Choosing N-representability conditions beyond P, Q and G: 5 electrons in 6 orbitals of AsN⁺ at 3.10 Å

AsN⁺, with its nuclei 3.10 Å apart along z. We keep 5 electrons in 6 localized ROHF/def2-TZVP orbitals of the doublet, and freeze the other 34. Filled in the mean field: 1 = pz(N), 2 = πy(As–N). Half filled: 3 = pz(As). Empty: 4 = px(N), 5 = πy*(As–N), 6 = px(As).

H = Σ h_pq E_pq + ½ Σ (pq|rs)(E_pq E_rs − δ_qr E_ps), where E_pq = a_p†a_q + b_p†b_q, and a and b annihilate up and down electrons. Our bounds are for this finite model, defined by these rounded integrals, with h_pq = h_qp, (pq|rs) = (qp|rs) = (rs|pq) and all others zero. All energies are in millihartree.
h11 = −2278, h22 = −1750, h33 = −1557, h44 = −2270, h55 = −1990, h66 = −1489, h13 = −49, h25 = 353, h46 = −3
(11|11) = 702, (11|22) = 324, (11|33) = 195, (11|44) = 644, (11|55) = 477, (11|66) = 168, (22|22) = 313, (22|33) = 291, (22|44) = 323, (22|55) = 333, (22|66) = 276, (33|33) = 413, (33|44) = 184, (33|55) = 245, (33|66) = 354, (44|44) = 729, (44|55) = 482, (44|66) = 162, (55|55) = 431, (55|66) = 227, (66|66) = 386
(12|12) = 12, (13|13) = 10, (14|14) = 37, (15|15) = 23, (23|23) = 15, (24|24) = 12, (25|25) = 167, (26|26) = 14, (34|34) = 1, (35|35) = 9, (36|36) = 23, (45|45) = 24, (56|56) = 8
(11|13) = 59, (11|25) = −214, (11|46) = −2, (22|13) = 5, (22|25) = −16, (22|46) = −1, (33|13) = −22, (33|25) = 81, (33|46) = −1, (44|13) = 54, (44|25) = −223, (44|46) = −3, (55|13) = 29, (55|25) = −127, (55|46) = −2, (66|13) = −18, (66|25) = 87, (66|46) = −2
(12|15) = −16, (12|23) = −1, (12|35) = −3, (13|25) = −33, (14|34) = 4, (14|36) = −1, (15|23) = −2, (15|35) = 3, (16|36) = −2, (23|35) = 10, (24|45) = −17, (26|56) = 11

How cheaply can we bound the energy E of the lowest doublet to within 2? The variational 2-RDM (two-electron reduced density matrix) lower bound, or bootstrap, is a semidefinite program. Its unknowns are the one- and two-body moments (expectation values), and it minimizes ⟨H⟩ under conditions that the true state meets. The moments that it finds, the minimizer, need not be those of any state. They can be taken real, and averaged over spin rotations and the changes of orbitals' signs that leave H unchanged. For an open shell, averaging over rotations makes the program smaller but the bound weaker. We start with the sum rules ⟨N⟩ = 5, ⟨E_pq N⟩ = 5⟨E_pq⟩ and ⟨S²⟩ = ¾, and with ⟨O†O⟩ ≥ 0 for every O that removes two electrons (the P condition), adds two (Q) or moves one (G). At each step we try further conditions, going on to larger ones, up to a limit, if none gains much. We shortlist them by their results, and from that list keep the cheapest that meets the target, or else the cheapest that gains at least nine tenths as much as the best.

For orbital 1, say, α1 = a1†a1, β1 = b1†b1, α1′ = 1 − α1, n1 = E11, q1 = n1 − 1, S1 is its spin, and s1 projects on single occupation. A configuration lists the number of electrons in each orbital. The upper bound comes from a truncated configuration-interaction (CI) trial state, here CI in the configurations 101111, 111101, 200111 and 210101, at −6669.85. Its main configurations, with their weights rounded down, are 101111 57.3%, 111101 38.0%, 200111 2.4%, 210101 2.1%. We build several such states with the help of full CI, which is affordable here, and pick one with a small error. Full CI also guides the search, by showing how much is left to gain. Numbers are computed in floating point unless they are called proved. Proved bounds are rounded outwards. Unproved energies and gains can be off by 1 in their last digit, as we round them so that they add up. Working uses the printed numbers, an expectation value given without working uses the unrounded moments, and a 0 may be a small number rounded.

Step 1. P, Q and G give −6684.39, which leaves a gap of 14.54. We show a few of the moments, rounded, in units of 10⁻³. We mostly pick ones that differ a lot from the trial state's, or that a test below depends on.
moment | meaning | trial state | minimizer
q3 | excess electrons in pz(As) | −46 | −133
q1q3 | excess electrons in pz(N) times excess electrons in pz(As) | −46 | −112
S2·S3 | spin correlation of πy(As–N) and pz(As) | −147 | 1
S3·S5 | spin correlation of pz(As) and πy*(As–N) | −225 | −21
E52 | an electron from πy(As–N) to πy*(As–N) | −490 | −324
E13E64 | electrons from pz(As) to pz(N) and from px(N) to px(As) | 0 | −511
E41E43 | electrons from pz(N) to px(N) and from pz(As) to px(N) | 0 | 21
Against the trial state, the minimizer changes the terms of H that move no electrons by +34.6. Among the others, it saves most on moving an electron from πy(As–N) to πy*(As–N) (−34.6), then two electrons from pz(N) and πy(As–N) to pz(As) and πy*(As–N) (−15.9), then an electron from pz(N) to pz(As) (−11.0).

Erdahl's T1 condition is ⟨O†O + OO†⟩ ≥ 0 for any sum O of products of three annihilators. The three-body terms cancel. T2 is like T1, but for products of a creator followed by two annihilators. The negative eigenvalues of the whole T1 matrix, over spin orbitals, add up to −1682 in those units, with most weight on products of the orbitals 156 (11%), 135 (6%), 344 (6%) and 134 (6%). Those of T2 add up to −10844, led by 6†16 (3%), 6†36 (3%), 3†16 (2%) and 3†13 (2%).

To find the numbered tests, we scan thousands of simple inequalities at the minimizer, and pick a few that it breaks, favouring short ones with a large estimated gain. For contrast, we sometimes add one that it meets.

(1) This tests the amplitude for moving two electrons from pz(As) and px(N) to pz(N) and px(As) with the T1 operators u = a3a4b4, v = a1a3b3 and w = a1a4b6, writing (u,v) for ⟨u†v + vu†⟩.
(u,u) = ⟨α3α4β4 + α3′α4′β4′⟩ = ⟨1 − α3 − α4 − β4 + α3α4 + α3β4 + α4β4⟩ = 1000 − 434 − 487 − 487 + 117 + 299 + 1 = 9
(v,v) = ⟨α1α3β3 + α1′α3′β3′⟩ = ⟨1 − α1 − α3 − β3 + α1α3 + α1β3 + α3β3⟩ = 1000 − 499 − 434 − 434 + 6 + 371 + 0 = 10
(w,w) = ⟨α1α4β6 + α1′α4′β6′⟩ = ⟨1 − α1 − α4 − β6 + α1α4 + α1β6 + α4β6⟩ = 1000 − 499 − 487 − 449 + 318 + 332 + 310 = 525
(u,v) = ⟨−a4†b4†b3a1⟩ = −11
(u,w) = ⟨a1†b6†b4a3⟩ = −163
(v,w) = ⟨a4†b6†b3a3⟩ = −5
For O = 4u + v + w, (O,O) = 16(9) + 10 + 525 + 8(−11) + 8(−163) + 2(−5) = −723, which is impossible. The trial state gives 598.

(2) X = −q1 − q3, or 2 less the electrons in pz(N) and pz(As), takes integer values, so X² ≥ X.
⟨X⟩ = ⟨−q1 − q3⟩ = −(−2) − (−133) = 135
⟨X²⟩ = ⟨2 − s1 − s3 + 2 q1q3⟩ = 2000 − 888 − 867 + 2(−112) = 21
⟨½X(X − 1)⟩ = ½(21) − ½(135) = −57, which is impossible. The trial state gives 0.

T2′ extends T2 by letting each of its two squares add its own single annihilators, on any of the same orbitals, to O. Braces limit O to some orbitals. Three sets in braces give the orbitals for each of O's three factors. Doublet or quartet limits O to that spin. We can ask that a few orbitals have a positive reduced density matrix, with only the electron numbers and spins that the other orbitals can complete. Its higher moments are new unknowns, shared with any other condition on those orbitals.
A condition's cost is its number of Lagrange multipliers: one for an equation or inequality, and r(r + 1)/2 for each spin block with r rows, which makes 2034 for P, Q and G. Its least eigenvalue is that of its matrix at the current minimizer, in the moments' units, with a row for each distinct product of operators. Its gain is the rise in the bound when we add it and solve again. A density matrix has a row for each allowed state. Higher moments are chosen to make the least eigenvalue as large as possible, even where kept conditions share them.
To search for good orbitals for a type of condition, we estimate the gains of many choices, solve with up to three of the most promising, and list the best. Other candidates may just take the orbitals of a numbered test. In all we solve with 23 conditions, and list 12.
condition | cost | least eigenvalue | gain
(2) alone | 1 | – | 0.61
density matrix of {1,3} | 15 | −7.1 | 0.61
density matrix of {1,3,4} | 104 | −5.4 | 1.53
T1 on {1,3}{1,3}{2,3,4,5} | 111 | −88 | 0.89
T2 on {2,4,5,6}†{1,3}{1,3} | 146 | −102 | 1.06
T1 on {1,3,4,6} | 220 | −76 | 0.87
density matrices of all pairs | 225 | −7.9 | 0.79
quartet T2 on {1,3,4,6} | 300 | −49 | 0.20
density matrices of {1,2,3}, {1,3,4}, {1,3,5} and {3,5,6} | 416 | −6.0 | 2.27
T2′ on {2,4,5,6}†{1,3}{1,3} | 416 | −103 | 1.10
T2 on {2,4,5}†{1,3}{1,3,4,6} | 786 | −116 | 1.26
T1 on {1,2,3,4,5} | 875 | −90 | 1.68
We keep the density matrices of {1,2,3}, {1,3,4}, {1,3,5} and {3,5,6}, and the gap falls to 12.27.

Step 2. The unit is now 10⁻⁴.
moment | meaning | trial state | minimizer
q6 | excess electrons in px(As) | 0 | −1030
q2q4 | excess electrons in πy(As–N) times excess electrons in px(N) | 0 | 628
S1·S2 | spin correlation of pz(N) and πy(As–N) | 943 | −367
S2·S3 | spin correlation of πy(As–N) and pz(As) | −1468 | −246
E52 | an electron from πy(As–N) to πy*(As–N) | −4900 | −3080

The negative eigenvalues of T1 add up to −11271, led by 446 (7%), 344 (6%), 113 (5%) and 466 (4%). Those of T2 add up to −68620, led by 3†16 (3%), 1†34 (3%), 6†13 (2%) and 6†35 (2%).

(3) An orbital that is empty or doubly occupied acts as a spin ½ (Anderson's pseudospin), which adding a pair flips. W = ¼[(n2 − 1)(n4 − 1) − (E24² + E42²)] is a product of the pseudospins of πy(As–N) and px(N). It is ¼ or −¾ if neither is singly occupied, and otherwise 0. So W ≤ ¼(1 − s4).
⟨¼(1 − s4) − W⟩ = ⟨¼ − ¼ s4 − ¼ q2q4 + ½ E42²⟩ = 2500 − ¼(9657) − ¼(628) + ½(−56) ≈ −99, which is impossible. The trial state gives 0.

(4) X = −q4 − q6, or 2 less the electrons in px(N) and px(As), takes integer values, so X² ≥ X.
⟨X⟩ = ⟨−q4 − q6⟩ = −(−309) − (−1030) = 1339
⟨X²⟩ = ⟨2 − s4 − s6 + 2 q4q6⟩ = 20000 − 9657 − 8883 + 2(−481) = 498
⟨½X(X − 1)⟩ = ½(498) − ½(1339) = −420.5, which is impossible. The trial state gives 0.

We solve with 18 conditions, and list 9.
condition | cost | least eigenvalue | gain
(4) for every choice of orbitals | 15 | – | 0.18
density matrix of {4,6} | 15 | −53 | 0.18
(3) for every choice of orbitals | 30 | – | 0.07
density matrix of {1,2,3,5} | 846 | −17 | 2.65
T1 on {1,2,3,4,5} | 875 | −432 | 0.43
T1 on {1,3}{1,2,3,4}{1,3,4,5,6} | 925 | −773 | 0.88
T2 on {1,2,5}†{1,3,4}{1,4,6} | 1074 | −507 | 0.48
T2′ on {2,4,5,6}†{1,3,4}{1,3,4} | 1254 | −523 | 0.43
quartet T2 on {1,3,4,5,6} | 1275 | −647 | 0.48
We keep the density matrix of {1,2,3,5}, and the gap falls to 9.62.

Step 3.
moment | meaning | trial state | minimizer
q6 | excess electrons in px(As) | 0 | −2585
s6 | px(As) singly occupied | 10000 | 7247
S3·S6 | spin correlation of pz(As) and px(As) | 2374 | 1676
E52² | a pair from πy(As–N) to πy*(As–N) | 0 | −2341
E13E64 | electrons from pz(As) to pz(N) and from px(N) to px(As) | 0 | −4820

The negative eigenvalues of T1 add up to −8035, led by 245 (8%), 234 (7%), 116 (6%) and 124 (6%). Those of T2 add up to −52459, led by 3†13 (4%), 1†34 (3%), 3†34 (3%) and 1†13 (3%).

(5) This tests the amplitude for moving two electrons from pz(As) and px(N) to pz(N) and px(As) with the T1 operators u = a1b1a6, v = a3b3a6, w = a1b3a4 and x = b1a3a6.
(u,u) = ⟨α1β1α6 + α1′β1′α6′⟩ = ⟨1 − α1 − β1 − α6 + α1β1 + α1α6 + β1α6⟩ = 290
(v,v) = ⟨α3β3α6 + α3′β3′α6′⟩ = ⟨1 − α3 − β3 − α6 + α3β3 + α3α6 + β3α6⟩ = 495
(w,w) = ⟨α1β3α4 + α1′β3′α4′⟩ = ⟨1 − α1 − β3 − α4 + α1β3 + α1α4 + β3α4⟩ = 6034
(x,x) = ⟨β1α3α6 + β1′α3′α6′⟩ = ⟨1 − β1 − α3 − α6 + β1α3 + β1α6 + α3α6⟩ = 5563
(u,v) = ⟨a3†b3†b1a1⟩ = 1
(u,w) = ⟨a6†b1†b3a4⟩ = −1571
(u,x) = ⟨a3†a1 − a3†a1β1 − a3†a1α6⟩ = 644
(v,w) = ⟨a3†a6†a4a1⟩ = 261
(v,x) = ⟨b3†b1 − b3†b1α3 − b3†b1α6⟩ = −1055
(w,x) = 0
For O = 5u − 2v + w − x, (O,O) = 25(290) + 4(495) + 6034 + 5563 − 20(1) + 10(−1571) − 10(644) − 4(261) + 4(−1055) − 2(0) = −6607, which is impossible. The trial state gives 7104.

(6) While pz(As) holds one electron, the other orbitals have spin 0 or 1, to make ½ in all. Then S3·S = ½(S² + S3² − (S − S3)²) is ¾ or −¼. So S3·S ≥ −¼ s3.
⟨S3·S⟩ = ⟨¾ s3 + S1·S3 + S2·S3 + S3·S4 + S3·S5 + S3·S6⟩ = ¾(9124) + (−4991) + (−657) + (−3935) + (−2171) + 1676 = −3235
⟨¼ s3 + S3·S⟩ = ¼(9124) + (−3235) = −954, which is impossible. The trial state gives 18.8.

(7) W = S3·S5 − 3 S4·S5 vanishes unless πy*(As–N) has an unpaired electron. If only orbital 3 has one too, W ≥ −¾, and if only 4 has, W ≥ −¾. If both have, W is −½ in the quartet and ½ ± ½√13 in the doublets. So, rounding down, W ≥ −(11/8) s5.
⟨(11/8) s5 + S3·S5 − 3 S4·S5⟩ = (11/8)(4426) + (−2171) − 3(1074) ≈ 693, so it holds. The trial state gives 1489.

We solve with 20 conditions, and list 10.
condition | cost | least eigenvalue | gain
(6) alone | 1 | – | 0.14
(6) for every choice of orbitals | 6 | – | 0.14
density matrix of {2,4,5} | 104 | −24 | 2.41
T1 on {1,3,4,6} | 220 | −448 | 0.66
density matrices of all pairs | 225 | −14 | 0.00
quartet T2 on {1,3,4,6} | 300 | −317 | 0.15
T2 on {3,4,6}†{1,3}{1,3,6} | 345 | −360 | 0.57
T1 on {1,4}{4,6}{2,3,4,5} | 380 | −349 | 0.37
T1 on {1,3}{1,2,3,4}{1,3,4,5,6} | 925 | −382 | 0.84
T2′ on {1,3,4,6}†{1,3,4}{1,3,4} | 1068 | −641 | 0.58
We keep the density matrix of {2,4,5}, and the gap falls to 7.21.

Step 4.
moment | meaning | trial state | minimizer
q6 | excess electrons in px(As) | 0 | −1591
s6 | px(As) singly occupied | 10000 | 8133
S4·S6 | spin correlation of px(N) and px(As) | −4250 | −2766
E52² | a pair from πy(As–N) to πy*(As–N) | 0 | −1310
E13E64 | electrons from pz(As) to pz(N) and from px(N) to px(As) | 0 | −5817
Against the trial state, the minimizer changes the terms of H that move no electrons by +34.4. Among the others, it saves most on moving a pair from πy(As–N) to πy*(As–N) (−21.9), then an electron from πy(As–N) to πy*(As–N) (−9.3).

The negative eigenvalues of T1 add up to −10623, led by 344 (8%), 345 (6%), 234 (6%) and 116 (5%). Those of T2 add up to −63040, led by 1†34 (4%), 6†34 (4%), 4†16 (3%) and 3†16 (3%).

(8) This tests the amplitude for moving two electrons from pz(As) and px(N) to pz(N) and px(As) with the T1 operators u = a3a4b4, v = a1b4a6 and w = a1a4b6.
(u,u) = ⟨α3α4β4 + α3′α4′β4′⟩ = ⟨1 − α3 − α4 − β4 + α3α4 + α3β4 + α4β4⟩ = 375
(v,v) = ⟨α1β4α6 + α1′β4′α6′⟩ = ⟨1 − α1 − β4 − α6 + α1β4 + α1α6 + β4α6⟩ = 1677
(w,w) = ⟨α1α4β6 + α1′α4′β6′⟩ = ⟨1 − α1 − α4 − β6 + α1α4 + α1β6 + α4β6⟩ = 4933
(u,v) = ⟨−a1†a6†a4a3⟩ = 1067
(u,w) = ⟨a1†b6†b4a3⟩ = −1842
(v,w) = ⟨−a4†b6†b4a6⟩ = −1844
For O = 6u − 2v + w, (O,O) = 36(375) + 4(1677) + 4933 − 24(1067) + 12(−1842) − 4(−1844) = −15195, which is impossible. The trial state gives 24720.

We solve with 16 conditions, and list 7.
condition | cost | least eigenvalue | gain
T1 on {1,3,4,6} | 220 | −745 | 0.60
density matrices of all pairs | 225 | −16 | 0.01
quartet T2 on {1,3,4,6} | 300 | −591 | 0.22
T2 on {3,4,6}†{1,3}{1,3,4} | 345 | −340 | 0.20
density matrix of {1,3,4,6} | 846 | −33 | 1.82
T2′ on {1,3,6}†{4,6}{1,3,4} | 981 | −718 | 0.37
T1 on {4,6}{1,2,3,4,5}{1,2,3,4,5} | 1171 | −758 | 0.99
We keep the density matrix of {1,3,4,6}, and the gap falls to 5.39.

Step 5.
moment | meaning | trial state | minimizer
q6 | excess electrons in px(As) | 0 | −1712
s6 | px(As) singly occupied | 10000 | 8068
E52² | a pair from πy(As–N) to πy*(As–N) | 0 | −1345
E54E65 | electrons from px(N) to πy*(As–N) and from πy*(As–N) to px(As) | 0 | −1686
E62E54 | electrons from πy(As–N) to px(As) and from px(N) to πy*(As–N) | 0 | 1965

The negative eigenvalues of T1 add up to −2344, led by 245 (11%), 456 (10%), 244 (9%) and 246 (7%). Those of T2 add up to −14976, led by 3†13 (6%), 3†34 (5%), 3†35 (4%) and 6†45 (3%).

(9) This tests the amplitude for moving two electrons from πy(As–N) and px(N) to πy*(As–N) and px(As) with the T1 operators u = a2a4b4, v = a4b4a5, w = a4b5a6 and x = b4a5a6.
(u,u) = ⟨α2α4β4 + α2′α4′β4′⟩ = ⟨1 − α2 − α4 − β4 + α2α4 + α2β4 + α4β4⟩ = 362
(v,v) = ⟨α4β4α5 + α4′β4′α5′⟩ = ⟨1 − α4 − β4 − α5 + α4β4 + α4α5 + β4α5⟩ = 268
(w,w) = ⟨α4β5α6 + α4′β5′α6′⟩ = ⟨1 − α4 − β5 − α6 + α4β5 + α4α6 + β5α6⟩ = 1291
(x,x) = ⟨β4α5α6 + β4′α5′α6′⟩ = ⟨1 − β4 − α5 − α6 + β4α5 + β4α6 + α5α6⟩ = 3005
(u,v) = ⟨−a5†a2 + a5†a2α4 + a5†a2β4⟩ = 139
(u,w) = ⟨a6†b5†b4a2⟩ = 352
(u,x) = ⟨a5†a6†a4a2⟩ = −630
(v,w) = ⟨a6†b5†b4a5⟩ = −239
(v,x) = ⟨−a6†a4 + a6†a4β4 + a6†a4α5⟩ = 165
(w,x) = ⟨−a4†b5†b4a5⟩ = 693
For O = 6u − 5v − 3w + 2x, (O,O) = 36(362) + 25(268) + 9(1291) + 4(3005) − 60(139) − 36(352) + 24(−630) + 30(−239) − 20(165) − 12(693) = −11547, which is impossible. The trial state gives 11274. Mixing in 11547/22821 ≈ 51% of the trial state would repair it, so alone it can close at most that much of the gap.

We solve with 10 conditions, and list 6.
condition | cost | least eigenvalue | gain
(9) alone | 1 | – | 0.11
T2′ on {2,5,6}†{4}{2,4,5} | 297 | −245 | 0.08
quartet T2 on {1,3,4,5} | 300 | −179 | 0.12
T2 on {2,4,5,6}†{2,5}{2,4,5} | 606 | −390 | 0.28
density matrix of {2,4,5,6} | 846 | −15 | 1.57
T1 on {2,5}{1,4,6}{1,2,3,4,5} | 940 | −239 | 0.27
We keep the density matrix of {2,4,5,6}, and the gap falls to 3.82.

Step 6.
moment | meaning | trial state | minimizer
q6 | excess electrons in px(As) | 0 | −1030
s6 | px(As) singly occupied | 10000 | 8665
S3·S6 | spin correlation of pz(As) and px(As) | 2374 | 1835
E52² | a pair from πy(As–N) to πy*(As–N) | 0 | −793
E31E52 | electrons from pz(N) to pz(As) and from πy(As–N) to πy*(As–N) | 1312 | 2678

The negative eigenvalues of T1 add up to −134, led by 345 (21%), 113 (19%), 145 (16%) and 234 (13%). Those of T2 add up to −6567, led by 3†13 (16%), 3†34 (12%), 3†35 (8%) and 3†33 (3%).

(10) Let T = S3 + S6, the spin of pz(As) and px(As), and R = S − T. They must couple to spin ½, so T·S = ½(S² + T² − R²) is 0 if T² = 0, and otherwise has these ranges: T² = ¾, −¼ to ¾; T² = 2, −½ to 1. So 1 + 2 T² + 10 T·S ≥ 0.
⟨T²⟩ = ⟨¾ s3 + ¾ s6 + 2 S3·S6⟩ = ¾(8324) + ¾(8665) + 2(1835) ≈ 16412
⟨T·R⟩ = ⟨S1·S3 + S2·S3 + S3·S4 + S3·S5 + S1·S6 + S2·S6 + S4·S6 + S5·S6⟩ = −4428 + (−1011) + (−3679) + (−2121) + (−3177) + (−1029) + (−3896) + (−2160) = −21501
With T·S = T² + T·R, ⟨1 + 2 T² + 10 T·S⟩ = ⟨1 + 12 T² + 10 T·R⟩ = 10000 + 12(16412) + 10(−21501) = −8066, which is impossible. The trial state gives 148.

We solve with 18 conditions, and list 12. From a long list like this one we also drop some at random, but never the best of all.
condition | cost | least eigenvalue | gain
(10) alone | 1 | – | 0.10
(10) for every choice of orbitals | 15 | – | 0.10
density matrices of all pairs | 225 | 9.3 | 0.00
density matrices of {1,2,4}, {1,2,6}, {1,4,5} and {1,5,6} | 416 | 5.8 | 0.07
T2 on {2,4,5,6}†{2,5}{2,4,5} | 606 | 87 | 0.00
density matrix of {1,3,4,5} | 846 | −7.9 | 0.79
T2 on {1,2,3,5}†{1,4}{3,4,5} | 1200 | −169 | 0.09
T1 on {1,3}{1,2,5,6}{2,3,4,5,6} | 1264 | −49 | 0.08
T2 on {1,2,3,4,5,6}†{1,4}{1,3,5} | 2676 | −202 | 0.15
quartet T2 on {1,3,4,5,6}†{1,3,4,5,6}{2,3,4,5,6} | 2850 | −389 | 0.27
quartet T2 | 4095 | −389 | 0.30
T2′ on {1,2,3,5,6}†{2,3,4,5}{1,2,3,4,6} | 16513 | −341 | 0.76
The last addition has cut the gain of T2 on {2,4,5,6}†{2,5}{2,4,5} from 0.28 to 0.00. We keep the density matrix of {1,3,4,5}, and the gap falls to 3.03.

Step 7.
moment | meaning | trial state | minimizer
q2 | excess electrons in πy(As–N) | −5983 | −4457
q6 | excess electrons in px(As) | 0 | −982
s6 | px(As) singly occupied | 10000 | 8746
E52 | an electron from πy(As–N) to πy*(As–N) | −4900 | −4049
E52² | a pair from πy(As–N) to πy*(As–N) | 0 | −712
Against the trial state, the minimizer changes the terms of H that move no electrons by +22.0. Among the others, it saves most on moving a pair from πy(As–N) to πy*(As–N) (−11.9), then an electron from πy(As–N) to πy*(As–N) (−6.7), then two electrons from pz(N) and πy(As–N) to pz(As) and πy*(As–N) (−6.1).

The negative eigenvalues of T2 add up to −586, led by 6†44 (5%), 3†11 (4%), 6†36 (4%) and 5†25 (3%).

We solve with 5 conditions, and list 4.
condition | cost | least eigenvalue | gain
density matrix of {1,2,3,4} | 846 | −0.03 | 0.13
quartet T2 | 4095 | −12 | 0.00
T2′ on {1,2,3,4,5,6}†{1,3}{2,3,4,5,6} | 9486 | −135 | 0.54
T2′ on {1,2,3,5,6}†{2,3,4,5}{1,2,3,4,6} | 16513 | −58 | 0.33
We keep T2′ on {1,2,3,4,5,6}†{1,3}{2,3,4,5,6}, and the gap falls to 2.49.

In one more step we solve with 2 conditions, but find none that narrows the gap, so we stop.

These seven additions cost 13390, and fall short of the target. Leaving out each addition in turn would lose 0.00, 3.81, 0.00, 0.54, 1.39, 0.40 and 0.54. For comparison, P, Q and G would leave 12.01 with all of T1 at a cost of 2695, or 9.50 with all of T2′ at a cost of 30201.

For the member of the multiplet with Sz = S, which S₊ annihilates, instead of the average over rotations, P, Q and G alone would cost 5772 and leave an energy gap of 12.25.

For the conditions that we kept, the Lagrange multipliers write H as a constant plus terms with nonnegative expectation values (a sum-of-squares certificate, too long to print). Rounding them and the trial state, checking in exact arithmetic and rounding the result outwards proves −6672.34 ≤ E ≤ −6669.84.
Evaluating the certificate in the trial state shows where the remaining gap is, rounded so as to add up: 0.09 in P, 1.03 in G, 0.15 in the density matrix of {1,2,3,5}, 0.45 in the density matrix of {1,3,4,6}, 0.25 in the density matrix of {2,4,5,6}, 0.02 in the density matrix of {1,3,4,5} and 0.50 in T2′ on {1,2,3,4,5,6}†{1,3}{2,3,4,5,6}. The other conditions have under 0.01 each. Full CI gives −6670.93, so 1.08 of the gap is the trial state's own error.